Three Coulomb attractions of strengths 2, 1 and 1 between masses 1, 1 and 4

In the 3D continuum (ħ = 1), three particles with masses 1, 1 and 4 have
H = p₁²/2 + p₂²/2 + p₃²/8 − 2/r₁₂ − 1/r₁₃ − 1/r₂₃.
E is the bottom of the spectrum at zero total momentum, with no exchange symmetry imposed.

Final and intermediate bounds are rounded outwards (lower ones down, upper ones up), with their coefficients rounded in the safe direction. Gaps come from the printed bounds.

1. Pairs. If the momentum k is conjugate to a separation r, then ak² − g/r is a hydrogen atom, so at least −g²/(4a). A sum of such terms is at least the sum of their minima. If each particle splits its kinetic energy equally among its pairs, they get a = 1/2, 5/16, 5/16, and E ≥ −(4/(1/2) + 2/(5/16))/4 = −3.6.

2. Pairs at zero total momentum. Each of these momenta is conjugate to its pair's separation, and is squared using p₁ + p₂ + p₃ = 0:
k₁₂ = p₁/2 − p₂/2, k₁₂² = p₁²/2 + p₂²/2 − p₃²/4
k₁₃ = 0.56p₁ − 0.44p₃, k₁₃² = 0.56p₁² − 0.2464p₂² + 0.44p₃²
k₂₃ = 0.56p₂ − 0.44p₃, k₂₃² = −0.2464p₁² + 0.56p₂² + 0.44p₃²
The kinetic energy is at least 0.773k₁₂² + 0.361k₁₃² + 0.361k₂₃², term by term:
p₁²: (1/2)·0.773 + 0.56·0.361 − 0.2464·0.361 ≤ 1/2
p₂²: (1/2)·0.773 − 0.2464·0.361 + 0.56·0.361 ≤ 1/2
p₃²: −(1/4)·0.773 + 0.44·0.361 + 0.44·0.361 ≤ 1/8
So E ≥ −(4/0.773 + 2/0.361)/4 ≥ −2.679.

3. Local energy. The positive ψ = exp(−r₁₂ − 0.8r₁₃ − 0.8r₂₃) cancels every 1/r, and by Barta's inequality E is at least the least value of
Hψ/ψ = −1 − 0.4 − 0.4 − 0.8·cos θ₁ − 0.8·cos θ₂ − 0.16·cos θ₃,
where θᵢ is the triangle's angle at i. With unit vectors eᵢ along the opposite sides, taken round the triangle, Σ wᵢ cos θᵢ = w₁w₂w₃(Σ 1/wᵢ² − |Σ eᵢ/wᵢ|²)/2. Here that vector's length is at least 25/4 − 5/4 − 5/4 ≥ 0, so the cosine terms are largest on a line with particle 3 in the middle, where they give 0.8 + 0.8 − 0.16 = 1.44. So E ≥ −3.24.

4. A trial state. Any state's mean energy bounds E from above. Put r₁₂ = x + y, r₁₃ = x + z, r₂₃ = y + z, with volume r₁₂r₁₃r₂₃ dx dy dz. For the weight exp(−αx − βy − γz), let Π = αβγ. In units of 1/Π³, the overlap (the integral of 1) is 2(α + β + γ)(αβ + αγ + βγ) − 4Π, and the integral of 1/r₁₂ is 2α²β² + (α + β + γ)Π. By parts, ψ = e^(−F) has ⟨p²⟩ = ⟨∇²F⟩/2. Take ψ = exp(−5r₁₂/2 − 3r₁₃ − 3r₂₃).
ψ² has (α, β, γ) = (11, 11, 12), Π = 1452 and overlap 2·34·385 − 4·1452 = 20372. 1/r₁₂ gives 2·121² + 49368 = 78650, 1/r₁₃ gives 2·132² + 49368 = 84216 and 1/r₂₃ gives 2·132² + 49368 = 84216.
Then p₁² gives (5/2)·78650 + 3·84216 = 449273, p₂² gives (5/2)·78650 + 3·84216 = 449273 and p₃² gives 3·84216 + 3·84216 = 505296. The kinetic energy is (1/2)·449273 + (1/2)·449273 + (1/8)·505296 = 512435 and the net attraction is 2·78650 + 84216 + 84216 = 325732.
Multiplying the exponents by λ gives ⟨H⟩ ≤ 25.154λ² − 15.989λ. At λ ≈ 0.3178, E ≤ −15.989²/(4·25.154) ≤ −2.540.

Result: −2.679 ≤ E ≤ −2.540. Relative to the trial state's total binding, 2.540, the gaps are 41.7% (equal shares), 5.5% (tuned shares) and 27.6% (local energy). A large basis gives −2.553 (uncertified), 0.126 above the lower bound and 0.013 below the upper.

In the trial state at λ = 0.3178, ⟨p₁²⟩ ≈ 2.2273, ⟨p₂²⟩ ≈ 2.2273 and ⟨p₃²⟩ ≈ 2.5051. The pair terms of step 2 then average:
12: 0.773·1.6010 − 2·1.2269 ≈ −1.216, against the minimum −1.294
13: 0.361·1.8007 − 1.3138 ≈ −0.664, against the minimum −0.693
23: 0.361·1.8007 − 1.3138 ≈ −0.664, against the minimum −0.693

Second case. Three particles with masses 1, 1 and 4 have
H = p₁²/2 + p₂²/2 + p₃²/8 − 2/r₁₂ − 3/r₁₃ − 6/r₂₃.

1. Pairs. If each particle splits its kinetic energy equally among its pairs, they get a = 1/2, 5/16, 5/16, and E ≥ −(4/(1/2) + 9/(5/16) + 36/(5/16))/4 = −38.

2. Pairs at zero total momentum.
k₁₂ = 0.7p₁ − 0.3p₂, k₁₂² = 0.7p₁² + 0.3p₂² − 0.21p₃²
k₁₃ = 0.9p₁ − p₃/10, k₁₃² = 0.9p₁² − 0.09p₂² + p₃²/10
k₂₃ = 3p₂/4 − p₃/4, k₂₃² = −3p₁²/16 + 3p₂²/4 + p₃²/4
The kinetic energy is at least 0.316k₁₂² + 0.433k₁₃² + 0.592k₂₃², term by term:
p₁²: 0.7·0.316 + 0.9·0.433 − (3/16)·0.592 ≤ 1/2
p₂²: 0.3·0.316 − 0.09·0.433 + (3/4)·0.592 ≤ 1/2
p₃²: −0.21·0.316 + 0.1·0.433 + (1/4)·0.592 ≤ 1/8
So E ≥ −(4/0.316 + 9/0.433 + 36/0.592)/4 ≥ −23.57.

3. Local energy. The positive ψ = exp(−r₁₂ − 2.4r₁₃ − 4.8r₂₃) cancels every 1/r, and by Barta's inequality E is at least the least value of
Hψ/ψ = −1 − 3.6 − 14.4 − 2.4·cos θ₁ − 4.8·cos θ₂ − 2.88·cos θ₃,
where θᵢ is the triangle's angle at i. Dropping the square leaves (4.8·2.88/2.4 + 4.8·2.4/2.88 + 2.88·2.4/4.8)/2 = 5.6. So E ≥ −24.6.

4. A trial state. Take ψ = exp(−r₁₂/2 − 3r₁₃/2 − 5r₂₃/2).
ψ² has (α, β, γ) = (4, 6, 8), Π = 192 and overlap 2·18·104 − 4·192 = 2976. 1/r₁₂ gives 2·24² + 3456 = 4608, 1/r₁₃ gives 2·32² + 3456 = 5504 and 1/r₂₃ gives 2·48² + 3456 = 8064.
Then p₁² gives (1/2)·4608 + (3/2)·5504 = 10560, p₂² gives (1/2)·4608 + (5/2)·8064 = 22464 and p₃² gives (3/2)·5504 + (5/2)·8064 = 28416. The kinetic energy is (1/2)·10560 + (1/2)·22464 + (1/8)·28416 = 20064 and the net attraction is 2·4608 + 3·5504 + 6·8064 = 74112.
Multiplying the exponents by λ gives ⟨H⟩ ≤ 6.7420λ² − 24.903λ. At λ ≈ 1.847, E ≤ −24.903²/(4·6.7420) ≤ −22.99.

Result: −23.57 ≤ E ≤ −22.99. Relative to the trial state's total binding, 22.99, the gaps are 65.3% (equal shares), 2.5% (tuned shares) and 7.0% (local energy). A large basis gives −23.02 (uncertified).

Since ⟨k²⟩ ≥ ⟨1/r⟩², step 2 also shows that the true ground state has Σ a(⟨1/r⟩ − g/(2a))² ≤ 23.57 − 22.99 = 0.58. Hence
⟨1/r₁₂⟩ lies within √(0.58/0.316) of 2/(2·0.316), so between 1.80 and 4.52; the trial state has 2.86.
⟨1/r₁₃⟩ lies within √(0.58/0.433) of 3/(2·0.433), so between 2.30 and 4.63; the trial state has 3.42.
⟨1/r₂₃⟩ lies within √(0.58/0.592) of 6/(2·0.592), so between 4.07 and 6.06; the trial state has 5.00.

Third case. Three particles with masses 1, 1 and 4 have
H = p₁²/2 + p₂²/2 + p₃²/8 − 3/r₁₂ − 1/r₁₃ − 1/r₂₃.

1. Pairs. If each particle splits its kinetic energy equally among its pairs, they get a = 1/2, 5/16, 5/16, and E ≥ −(9/(1/2) + 2/(5/16))/4 = −6.1.

2. Pairs at zero total momentum.
k₁₂ = p₁/2 − p₂/2, k₁₂² = p₁²/2 + p₂²/2 − p₃²/4
k₁₃ = 0.44p₁ − 0.56p₃, k₁₃² = 0.44p₁² − 0.2464p₂² + 0.56p₃²
k₂₃ = 0.44p₂ − 0.56p₃, k₂₃² = −0.2464p₁² + 0.44p₂² + 0.56p₃²
The kinetic energy is at least 0.88k₁₂² + 0.308k₁₃² + 0.308k₂₃², term by term:
p₁²: (1/2)·0.88 + 0.44·0.308 − 0.2464·0.308 ≤ 1/2
p₂²: (1/2)·0.88 − 0.2464·0.308 + 0.44·0.308 ≤ 1/2
p₃²: −(1/4)·0.88 + 0.56·0.308 + 0.56·0.308 ≤ 1/8
So E ≥ −(9/0.88 + 2/0.308)/4 = −2575/616 ≥ −4.181.

3. Local energy. The positive ψ = exp(−3r₁₂/2 − 0.8r₁₃ − 0.8r₂₃) cancels every 1/r, and by Barta's inequality E is at least the least value of
Hψ/ψ = −9/4 − 0.4 − 0.4 − 1.2·cos θ₁ − 1.2·cos θ₂ − 0.16·cos θ₃,
where θᵢ is the triangle's angle at i. With unit vectors eᵢ along the opposite sides, taken round the triangle, Σ wᵢ cos θᵢ = w₁w₂w₃(Σ 1/wᵢ² − |Σ eᵢ/wᵢ|²)/2. Here that vector's length is at least 25/4 − 5/6 − 5/6 ≥ 0, so the cosine terms are largest on a line with particle 3 in the middle, where they give 1.2 + 1.2 − 0.16 = 2.24. So E ≥ −5.29.

4. A trial state. Take ψ = exp(−2r₁₂ − 3r₁₃/2 − 3r₂₃/2).
ψ² has (α, β, γ) = (7, 7, 6), Π = 294 and overlap 2·20·133 − 4·294 = 4144. 1/r₁₂ gives 2·49² + 5880 = 10682, 1/r₁₃ gives 2·42² + 5880 = 9408 and 1/r₂₃ gives 2·42² + 5880 = 9408.
Then p₁² gives 2·10682 + (3/2)·9408 = 35476, p₂² gives 2·10682 + (3/2)·9408 = 35476 and p₃² gives (3/2)·9408 + (3/2)·9408 = 28224. The kinetic energy is (1/2)·35476 + (1/2)·35476 + (1/8)·28224 = 39004 and the net attraction is 3·10682 + 9408 + 9408 = 50862.
Multiplying the exponents by λ gives ⟨H⟩ ≤ 9.4122λ² − 12.273λ. At λ ≈ 0.6520, E ≤ −12.273²/(4·9.4122) ≤ −4.000.

Result: −4.181 ≤ E ≤ −4.000. Relative to the trial state's total binding, 4.000, the gaps are 52.5% (equal shares), 4.5% (tuned shares) and 32.25% (local energy). A large basis gives −4.021 (uncertified).

Since ⟨k²⟩ ≥ ⟨1/r⟩², step 2 also shows that the true ground state has Σ a(⟨1/r⟩ − g/(2a))² ≤ 4.181 − 4.000 = 0.181. Hence
⟨1/r₁₂⟩ lies within √(0.181/0.88) of 3/(2·0.88), so between 1.25 and 2.16; the trial state has 1.68.
⟨1/r₁₃⟩ lies within √(0.181/0.308) of 1/(2·0.308), so between 0.85 and 2.39; the trial state has 1.48.
⟨1/r₂₃⟩ lies within √(0.181/0.308) of 1/(2·0.308), so between 0.85 and 2.39; the trial state has 1.48.